A two-dimensional donor in a quarter disc with a Neumann wall: local-energy bounds

In effective atomic units, H = −½∇² − 1/r acts in the 2D continuum region r < 5, 0 < φ < π/2, with ∂ψ/∂r = 0 at r = 5 and ψ = 0 on the flat part of the boundary. Bound E, the lowest level with the angular factor sin 2φ, from both sides. Levels are counted within that sector.

Bounds are rounded outwards (lower ones down, upper ones up). Gaps come from the printed numbers.

The angular factor is an eigenfunction of the angular Laplacian with eigenvalue −4. Put r = 5x and write the radial function as r² f(x). On 0 < x < 1,
  Hf = [−x f″ − 5f′ − 10f]/(50x).
The boundary condition is f′(1) = −2f(1). If f > 0 inside, E lies between the extremes of the local energy e = Hf/f (Barta). For e to stay finite, f needs f′(0) = −2f(0) (the cusp).

For f = a₀ + a₁x + a₂x² that means 2a₀ + a₁ = 0 and 2a₀ + 3a₁ + 4a₂ = 0, so f = 1 − 2x + x². It has a multiple zero at an end, and gives no two-sided bound.

Degree 4 allows:
  f = 14 − 28x + 27x² − 14x³ + 3x⁴,
  f′ = −28 + 54x − 42x² + 12x³,
  f″ = 54 − 84x + 36x²,
  50x·Hf = −44x + 24x² + 44x³ − 30x⁴,
  e = (−22 + 12x + 22x² − 15x³)/(350 − 700x + 675x² − 350x³ + 75x⁴).
Expand both polynomials in x^j(1 − x)^(4 − j):
j | numerator | denominator | ratio
0 | −22 | 350 | −0.0629
1 | −76 | 700 | −0.1086
2 | −74 | 675 | −0.1096
3 | −23 | 300 | −0.0767
4 | −3 | 50 | −0.0600
The denominators are positive, so f has no other zero and e is a weighted mean of the ratios. Rows 2 and 4, rounded outwards, prove −0.1097 ≤ E ≤ −0.0600. Subdivision sharpens that to −0.0956 ≤ E ≤ −0.0600, with e least near x = 0.52.

Degree 7 does better:
  f = 133 − 266x + 266x² − 177x³ + 87x⁴ − 32x⁵ + 8x⁶ − x⁷,
  f′ = −266 + 532x − 531x² + 348x³ − 160x⁴ + 48x⁵ − 7x⁶,
  f″ = 532 − 1062x + 1044x² − 640x³ + 240x⁴ − 42x⁵,
  50x·Hf = −532x + 1057x² − 1014x³ + 570x⁴ − 160x⁵ − 3x⁶ + 10x⁷,
  e = (−532 + 1057x − 1014x² + 570x³ − 160x⁴ − 3x⁵ + 10x⁶)/(6650 − 13300x + 13300x² − 8850x³ + 4350x⁴ − 1600x⁵ + 400x⁶ − 50x⁷).
Expand both polynomials in x^j(1 − x)^(7 − j):
j | numerator | denominator | ratio
0 | −532 | 6650 | −0.080000
1 | −2667 | 33250 | −0.080211
2 | −5844 | 73150 | −0.079891
3 | −7265 | 90900 | −0.079923
4 | −5500 | 68700 | −0.080058
5 | −2520 | 31500 | −0.080000
6 | −648 | 8100 | −0.080000
7 | −72 | 900 | −0.080000
Rows 1 and 2, rounded outwards, prove −0.080211 ≤ E ≤ −0.079890. Subdivision sharpens that to −0.080063 ≤ E ≤ −0.079987, with e least near x = 0.14.

The next level in the sector is Δ ≈ 0.575 higher. Polynomials fitted to flatten e about a numerical solution's energy, checked exactly, give:
degree | lower | upper | gap/Δ | seconds
4 | −0.089 | −0.070 | 0.033 | 0.006
6 | −0.08009 | −0.07991 | 3.1e-4 | 0.01
8 | −0.08000043 | −0.07999957 | 1.5e-6 | 0.01
10 | −0.0800000014 | −0.0799999986 | 4.9e-9 | 0.02

At E ≈ −0.08000 the eigenfunction's series begins 1 − 2x + 2x² − 1.33x³ + 0.667x⁴ − 0.267x⁵, and f/133 begins 1 − 2x + 2x² − 1.33x³ + 0.654x⁴ − 0.241x⁵. The printed f of degree 7 has ⟨r⟩ ≈ 3.863, against 3.863 for the eigenfunction (both uncertified). Its bounds are 1.3e-4 Δ apart, while its mean energy agrees with E to 1e-8 Δ.

The sector's lowest level of H + gr² is concave in g, with slope ⟨r²⟩. Local-energy bounds put it above −0.06445 at g = 0.001, above −0.09568 at g = −0.001 and below −0.07999 at g = 0. The two chords give 15.54 ≤ ⟨r²⟩ ≤ 15.69.